Free energy of a five-colour plaquette model on the square lattice

Each site of the infinite square lattice has one of the colours a, b, c, d, e. Counting the distinct colours in it, each 2×2 block has Boltzmann weight 1 with one colour or four colours; 2 with two colours or three colours. Bound κ = lim Z^(1/N), where Z sums these weights on a rectangle of N sites with free boundaries. The free energy per site is −kT ln κ.

Bounds are rounded outwards (lower ones down, upper ones up). Gaps and percentages come from the printed numbers.

Let λₙ and μₙ be the growth factors of Z per row on an open strip and on a cylinder, with rows of n sites. Building Z column by column instead uses a matrix S that is symmetric, because the weights are mirror symmetric. Rayleigh's principle for S, with half of a strip as trial vector, gives κ^(n−m) ≥ λₙ/λₘ for odd m < n, and tr Sⁿ gives κⁿ ≤ μₙ for even n (Calkin–Wilf).

Each growth factor is the top eigenvalue of a transfer matrix T. Rows equivalent under spatial symmetry or any permutation of the states form one class. Entry (i, j) sums the weights of all rows of class j that can follow one of class i.

Strip of 1, on a alone: λ₁ = 5.
Strip of 2, on aa, ab: T = [9 40; 10 34], so λ₂ = (43 + 5√89)/2 ≈ 45.085.
Cylinder of 2, joined both ways round, on aa, ab: T = [17 80; 20 62], so μ₂ = (79 + 5√337)/2 ≈ 85.394.
Strip of 3, on aaa, aab, aba, abc: T = [17 144 80 240; 18 140 68 204; 20 136 62 174; 20 136 58 174] maps (11, 10, 9, 9) to (4507, 4046, 3704, 3668), so 4046/10 ≤ λ₃ ≤ 3704/9. Numerically, λ₃ ≈ 407.21.
Cylinder of 3, on aaa, aab, abc: T = [33 432 480; 36 380 348; 40 348 300] maps (38, 31, 28) to (28086, 22892, 20708), so 22892/31 ≤ μ₃ ≤ 20708/28. Numerically, μ₃ ≈ 738.96.
Cylinder of 4, on aaaa, aaab, aabb, aabc, abab, abac, abcd: T = [65 1088 512 3456 320 1920 1920; 68 1000 480 2880 248 1440 1392; 64 960 508 2832 248 1392 1344; 72 960 472 2600 196 1192 1180; 80 992 496 2352 230 1164 960; 80 960 464 2384 194 1094 994; 80 928 448 2360 160 994 1069] maps (58, 47, 46, 42, 40, 39, 38) to (384250, 312960, 306424, 279376, 263940, 259430, 253772), so 263940/40 ≤ μ₄ ≤ 253772/38. Numerically, μ₄ ≈ 6656.0.

Each eigenvalue lies between a Rayleigh quotient and the largest ratio (Tv)ᵢ/vᵢ of a positive vector (Collatz–Wielandt), and what follows uses those enclosures unrounded, or the exact values. The table takes the best m, and gives the least gap so far in ln κ over the estimated entropy, Δ ≈ 1.58 per site. The time at n = 5 includes finding μ₅.
n | m | κ ≥ | κ ≤ | gap/Δ | time
2 | 1 | 9.0169 | 9.2409 | 1.6% | <0.01 s
3 | 1 | 9.0244 | – | 1.5% | <0.01 s
4 | 3 | 9.0313 | 9.0324 | 0.0077% | 0.02 s
5 | 3 | 9.0313 | – | 0.0077% | 0.1 s
6 | 5 | 9.0313516 | 9.0313616 | 7.0×10⁻⁵% | 0.7 s
7 | 5 | 9.0313516 | – | 7.0×10⁻⁵% | 0.8 s
8 | 7 | 9.03135171 | 9.03135184 | 9.1×10⁻⁷% | 24 s

Parity matters here: λ₃/λ₂ = 9.03197 exceeds κ. In ln κ, the row n = 4 lies 0.00036% of Δ below the best lower bound and 0.0073% above the best upper one, whereas the naive λ₄^(1/4) = 7.787 lies 9.4% below the lower.

Altogether 2.200702047 ≤ ln κ ≤ 2.200702062. Averaging each interaction independently, like Pauling, gives κ ≈ 5 × 9/5 = 9.0000, whose logarithm lies 0.22% of Δ below the lower bound.